Testing a trial state with one node for a quadratic-plus-quartic potential in three dimensions

(a) A particle in three dimensions has H = −∇² + V with V = r⁴/4 + r² (ħ²/2m = 1). E₀ < E₁ < … are its levels with angular momentum ℓ = 1. Writing ψ = rYf(r), with Y a spherical harmonic, makes f a radial function in 5 dimensions, with ∇²f = f″ + 4f′/r and weight r⁴. The state f = (r² − 3/2)φ with φ = e^(−r²) has as many nodes as the eigenfunction of E₁, and mean energy C. Prove or refute the claim E₁ ≤ C.
(b) As in (a), with V = r⁴ + r² and f = (r² − 1)φ.
(c) As in (a), with V = 4r⁴ + r², f = (r² − 2/3)φ and φ = e^(−3r²/2).

Bounds are rounded outwards (lower ones down, upper ones up), and C is rounded towards E₁. Gaps and percentages come from the rounded numbers as printed.

(a) The variational principle covers the trial state only if it is orthogonal to the exact lowest state. Here f′/φ = 5r − 2r³. Averaging over the normalized φ², ⟨rⁿ⁺²⟩/⟨rⁿ⟩ = (n + 5)/4, so ⟨r²⟩ = 5/4, ⟨r⁴⟩ = 35/16, ⟨r⁶⟩ = 315/64 and ⟨r⁸⟩ = 3465/256. Then
  norm = ⟨r⁴ − 3r² + 9/4⟩ = 35/16 − 15/4 + 9/4 = 11/16
  kinetic = ⟨4r⁶ − 20r⁴ + 25r²⟩ = 315/16 − 175/4 + 125/4 = 115/16
  potential = ⟨r⁸/4 + r⁶/4 − 39r⁴/16 + 9r²/4⟩ = 3465/1024 + 315/256 − 1365/256 + 45/16 = 2145/1024
so C = (115/16 + 2145/1024)/(11/16) = 9505/704 > 13.50.

The harmonic potential V₀ = 9r²/4 has levels eₙ = (3/2)(4n + 5). Since
  V − V₀ + 25/16 = r⁴/4 − 5r²/4 + 25/16 = (1/4)(r² − 5/2)² ≥ 0
min–max gives E₁ ≥ 27/2 − 25/16 = 191/16.

A second Ritz value is always an upper bound. Take φ = r^(1/6) e^(−5r²/6) and the orthogonal χ = (r² − 8/5)φ. Matrix elements are taken as (g, Hh) = ∫(g′h′ + Vgh). Averaging over the normalized φ², ⟨rⁿ⁺²⟩/⟨rⁿ⟩ = (3n + 16)/10, so ⟨1/r²⟩ = 1, ⟨r²⟩ = 8/5, ⟨r⁴⟩ = 88/25, ⟨r⁶⟩ = 1232/125 and ⟨r⁸⟩ = 20944/625. Then
  (φ, Hφ) = ⟨r⁴/4 + 34r²/9 − 5/9 + 1/(36r²)⟩ = 22/25 + 272/45 − 5/9 + 1/36 = 1919/300
  (φ, Hχ) = ⟨r⁶/4 + 152r⁴/45 − 149r²/15 + 5/4 − 2/(45r²)⟩ = 308/125 + 13376/1125 − 1192/75 + 5/4 − 2/45 = −167/500
  (χ, Hχ) = ⟨r⁸/4 + 134r⁶/45 − 4201r⁴/225 + 2681r²/100 − 116/45 + 16/(225r²)⟩ = 5236/625 + 165088/5625 − 369688/5625 + 5362/125 − 116/45 + 16/225 = 7746/625
  ‖χ‖² = ⟨r⁴ − 16r²/5 + 64/25⟩ = 88/25 − 128/25 + 64/25 = 24/25
The Ritz values solve (E − 1919/300)(E − 1291/100) = 27889/240000, so E₀ ≤ 724/75 − √((977/300)² + 27889/240000) < 6.38 and E₁ ≤ 724/75 + √((977/300)² + 27889/240000) < 12.93. That is less than C, so the claim is true here.

So 11.93 ≤ E₁ ≤ 12.93, a gap of 15% of the spacing E₁ − E₀ (6.52). Numerically (uncertified) E₁ ≈ 12.891. On the same scale the lower bound misses it by 15%, and the upper by 0.60%.

(b) Here f′/φ = 4r − 2r³. Averaging over the normalized φ², ⟨rⁿ⁺²⟩/⟨rⁿ⟩ = (n + 5)/4, so ⟨r²⟩ = 5/4, ⟨r⁴⟩ = 35/16, ⟨r⁶⟩ = 315/64 and ⟨r⁸⟩ = 3465/256. Then
  norm = ⟨r⁴ − 2r² + 1⟩ = 35/16 − 5/2 + 1 = 11/16
  kinetic = ⟨4r⁶ − 16r⁴ + 16r²⟩ = 315/16 − 35 + 20 = 75/16
  potential = ⟨r⁸ − r⁶ − r⁴ + r²⟩ = 3465/256 − 315/64 − 35/16 + 5/4 = 1965/256
so C = (75/16 + 1965/256)/(11/16) = 3165/176 > 17.982.

The harmonic potential V₀ = 49r²/9 has levels eₙ = (7/3)(4n + 5). Since
  V − V₀ + 400/81 = r⁴ − 40r²/9 + 400/81 = (r² − 20/9)² ≥ 0
min–max gives E₁ ≥ 21 − 400/81 = 1301/81.

Take φ = r^(1/4) e^(−5r²/4) and the orthogonal χ = (r² − 11/10)φ. Averaging over the normalized φ², ⟨rⁿ⁺²⟩/⟨rⁿ⟩ = (2n + 11)/10, so ⟨1/r²⟩ = 10/7, ⟨r²⟩ = 11/10, ⟨r⁴⟩ = 33/20, ⟨r⁶⟩ = 627/200 and ⟨r⁸⟩ = 14421/2000. Then
  (φ, Hφ) = ⟨r⁴ + 29r²/4 − 5/4 + 1/(16r²)⟩ = 33/20 + 319/40 − 5/4 + 5/56 = 237/28
  (φ, Hχ) = ⟨r⁶ + 123r⁴/20 − 569r²/40 + 31/16 − 11/(160r²)⟩ = 627/200 + 4059/400 − 6259/400 + 31/16 − 11/112 = −92/175
  (χ, Hχ) = ⟨r⁸ + 101r⁶/20 − 2599r⁴/100 + 5517r²/200 − 11/4 + 121/(1600r²)⟩ = 14421/2000 + 63327/4000 − 85767/2000 + 60687/2000 − 11/4 + 121/1120 = 27511/3500
  ‖χ‖² = ⟨r⁴ − 11r²/5 + 121/100⟩ = 33/20 − 121/50 + 121/100 = 11/25
The Ritz values solve (E − 237/28)(E − 2501/140) = 8464/13475, so E₀ ≤ 1843/140 − √((47/10)² + 8464/13475) < 8.398 and E₁ ≤ 1843/140 + √((47/10)² + 8464/13475) < 17.931. That is less than C, so the claim is true here.

So 16.061 ≤ E₁ ≤ 17.931, a gap of 20% of the spacing E₁ − E₀ (9.48). Numerically (uncertified) E₁ ≈ 17.8618. On the same scale the lower bound misses it by 19%, and the upper by 0.73%.

(c) Here f′/φ = 4r − 3r³. Averaging over the normalized φ², ⟨rⁿ⁺²⟩/⟨rⁿ⟩ = (n + 5)/6, so ⟨r²⟩ = 5/6, ⟨r⁴⟩ = 35/36, ⟨r⁶⟩ = 35/24 and ⟨r⁸⟩ = 385/144. Then
  norm = ⟨r⁴ − 4r²/3 + 4/9⟩ = 35/36 − 10/9 + 4/9 = 11/36
  kinetic = ⟨9r⁶ − 24r⁴ + 16r²⟩ = 105/8 − 70/3 + 40/3 = 25/8
  potential = ⟨4r⁸ − 13r⁶/3 + 4r⁴/9 + 4r²/9⟩ = 385/36 − 455/72 + 35/81 + 10/27 = 3355/648
so C = (25/8 + 3355/648)/(11/36) = 2690/99 > 27.17.

The harmonic potential V₀ = 49r²/4 has levels eₙ = (7/2)(4n + 5). Since
  V − V₀ + 8 = 4r⁴ − 45r²/4 + 8 = 4(r² − 45/32)² + 23/256 ≥ 0
min–max gives E₁ ≥ 63/2 − 8 = 47/2.

Take φ = √r·e^(−2r²) and the orthogonal χ = (r² − 3/4)φ. Averaging over the normalized φ², ⟨rⁿ⁺²⟩/⟨rⁿ⟩ = (n + 6)/8, so ⟨1/r²⟩ = 2, ⟨r²⟩ = 3/4, ⟨r⁴⟩ = 3/4, ⟨r⁶⟩ = 15/16 and ⟨r⁸⟩ = 45/32. Then
  (φ, Hφ) = ⟨4r⁴ + 17r² − 4 + 1/(4r²)⟩ = 3 + 51/4 − 4 + 1/2 = 49/4
  (φ, Hχ) = ⟨4r⁶ + 14r⁴ − 99r²/4 + 17/4 − 3/(16r²)⟩ = 15/4 + 21/2 − 297/16 + 17/4 − 3/8 = −7/16
  (χ, Hχ) = ⟨4r⁸ + 11r⁶ − 173r⁴/4 + 541r²/16 − 33/8 + 9/(64r²)⟩ = 45/8 + 165/16 − 519/16 + 1623/64 − 33/8 + 9/32 = 321/64
  ‖χ‖² = ⟨r⁴ − 3r²/2 + 9/16⟩ = 3/4 − 9/8 + 9/16 = 3/16
The Ritz values solve (E − 49/4)(E − 107/4) = 49/48, so E₀ ≤ 39/2 − √((29/4)² + 49/48) = 39/2 − √1929/6 < 12.18 and E₁ ≤ 39/2 + √((29/4)² + 49/48) = 39/2 + √1929/6 < 26.83. That is less than C, so the claim is true here.

So 23.50 ≤ E₁ ≤ 26.83, a gap of 23% of the spacing E₁ − E₀ (14.5). Numerically (uncertified) E₁ ≈ 26.622. On the same scale the lower bound misses it by 22%, and the upper by 1.4%.